Ground-state bootstrap of a Kerr oscillator with two- and three-photon driving

A bosonic mode a has, with no cut-off on the number of quanta,
  H = 0.25a†³a³ − a†²a² − (a†² + a²) + 0.25(a†³ + a³) − 0.25(a†³a + a†a³).
Bound its lowest eigenvalue E₀ on both sides.

Bounds, including derived ones, are rounded outwards (lower ones down, upper ones up). Widths and growth factors come from the printed numbers, and keep two significant digits.

Means are taken in a ground state, averaged over complex conjugation, so they are real. The equation of motion is
  [a, H] = 0.75a†²a³ − 0.75a†²a − 2a†a² − 0.25a³ + 0.75a†² − 2a†
For y(m, n) = ⟨a†ᵐaⁿ⟩, stationarity is the recursion
  0.75(m − n) y(m + 2, n + 2) − 0.25(m − 3n) y(m + 2, n) + 0.25(m − n)(3m + 3n − 11) y(m + 1, n + 1) − 0.25(3m − n) y(m, n + 2) − 0.75n y(m + 2, n − 1) + 0.75m y(m − 1, n + 2) + 0.25n(3n + 5) y(m + 1, n − 1) + 0.25(m − n)(m² + mn + n² − 7m − 7n + 6) y(m, n) − 0.25m(3m + 5) y(m − 1, n + 1) − 0.75n(n − 1) y(m + 1, n − 2) + 0.75m(m − 1) y(m − 2, n + 1) + 0.25n(n − 1)(n + 2) y(m, n − 2) − 0.25m(m − 1)(m + 2) y(m − 2, n) − 0.25n(n − 2)(n − 1) y(m, n − 3) + 0.25m(m − 2)(m − 1) y(m − 3, n) = 0
Some of its first cases, as ⟨[O, H]⟩ = 0, are
  O = a: 0.75⟨a†²a³⟩ − 0.25⟨a³⟩ − 2.75⟨a†a²⟩ + 0.75⟨a²⟩ − 2⟨a⟩ = 0
  O = a²: 1.5⟨a†²a⁴⟩ − 0.5⟨a⁴⟩ − 2.5⟨a†a³⟩ − 1.5⟨a†²a²⟩ + 1.5⟨a†a²⟩ − 2⟨a²⟩ − 5.5⟨a†a⟩ + 1.5⟨a⟩ − 2 = 0
  O = a†a²: 0.75⟨a†³a⁴⟩ + 0.25⟨a†a⁴⟩ − 1.75⟨a†²a³⟩ − 0.75⟨a⁴⟩ + 1.5⟨a†a³⟩ + 2⟨a³⟩ − 7.5⟨a†a²⟩ + 1.5⟨a²⟩ − 2⟨a⟩ = 0
  O = a³: 2.25⟨a†²a⁵⟩ − 0.75⟨a⁵⟩ − 1.5⟨a†a⁴⟩ − 2.25⟨a†²a³⟩ + 2.25⟨a†²a²⟩ − 4.5⟨a³⟩ − 10.5⟨a†a²⟩ + 4.5⟨a†a⟩ − 7.5⟨a⟩ + 1.5 = 0
No operator lowers the ground energy, so ⟨O†[H, O]⟩ ≥ 0:
  O = a: −0.75⟨a†³a³⟩ + ⟨a†a³⟩ + 2⟨a†²a²⟩ − 0.75⟨a³⟩ + 2⟨a²⟩ ≥ 0
  O = a†: 0.75⟨a†³a³⟩ − ⟨a†a³⟩ + 0.25⟨a†²a²⟩ + 0.75⟨a³⟩ − 3.5⟨a²⟩ − 4⟨a†a⟩ ≥ 0
  O = a†a: ⟨a†a³⟩ − 2.25⟨a³⟩ + 4⟨a²⟩ ≥ 0
  O = a²: −1.5⟨a†⁴a⁴⟩ + 2⟨a†²a⁴⟩ + 2.5⟨a†³a³⟩ − 1.5⟨a†a⁴⟩ + 5.5⟨a†a³⟩ + 2⟨a†²a²⟩ − 1.5⟨a³⟩ + 2⟨a²⟩ ≥ 0
  O = a†²: 1.5⟨a†⁴a⁴⟩ − 2⟨a†²a⁴⟩ + 9.5⟨a†³a³⟩ + 1.5⟨a†a⁴⟩ − 15.5⟨a†a³⟩ + ⟨a†²a²⟩ + 4.5⟨a³⟩ − 22⟨a²⟩ − 23⟨a†a⟩ − 4 ≥ 0

By themselves, squares O†O with O above degree 3 add nothing, since their leading terms can't cancel. They count in the rows that impose both ⟨O†O⟩ ≥ 0 and ⟨O†[H, O]⟩ ≥ 0. The table has the least and greatest ⟨H⟩ that the constraints allow, for all O up to a degree, from exactly checked semidefinite duals. The width between them is relative to 2.24, the best upper bound's gain over the best coherent state, whose energy is about −21.841.

constraints | free moments | lower | upper | width | seconds
squares only | 15 | −24.084991 | none | — | 0.02
both, degree 3 | 18 | −24.084991 | −3.88 | 9.0 | 0.07
both, degree 4 | 23 | −24.08496815 | −14.57 | 4.2 | 0.1
both, degree 5 | 28 | −24.08496752 | −15.29 | 3.9 | 0.3
both, degree 6 | 33 | −24.08496752 | −15.30 | 3.9 | 0.6
both, degree 7 | 38 | −24.08496752 | −24.084956 | 5.1×10⁻⁶ | 1
both, degree 8 | 43 | −24.08496752 | −24.08496751 | 4.5×10⁻⁹ | 3

A trial state with 70 oscillator states gives E₀ ≤ −24.08496751. With constraints left out at degree 7, and a looser tolerance that alone can cost up to 3×10⁻⁸, each bound's distance from the opposite end of the best interval, [−24.08496752, −24.08496751], grows by the factor in brackets:

restriction | lower | upper
O above degree 3 only annihilates | −24.084978 (×1000) | −14.30 (×8.5×10⁵)
O above degree 3 has at most one creation operator | −24.08496755 (×4.0) | −15.29 (×7.6×10⁵)
⟨O†[H, O]⟩ ≥ 0 only to degree 6, stationarity kept | −24.08496753 (×2.0) | −21.86 (×1.9×10⁵)
⟨O†O⟩ only to degree 6 | −24.08496753 (×2.0) | −24.08451 (×40)

With ⟨H⟩ at most the trial state's energy, the constraints bound other means, beside uncertified values.

mean of | certified at degree 7 | an optimum with squares only
a†a | [5.57567, 5.57568] | 5.58
a†²a² | [28.32059, 28.32060] | 28.32
a† + a | [−4.66875, −4.66874] | −4.67
a†² + a² | [10.20864, 10.20865] | 10.21

The best coherent state, rounded to a = −2.2, gives E₀ ≤ −21.797. The ratio ⟨a†²a²⟩/⟨a†a⟩² is in [0.9109, 0.9110], so the number distribution is narrower than Poisson's. The variance of a + a† is in [0.5627, 0.5629], below the vacuum's 1.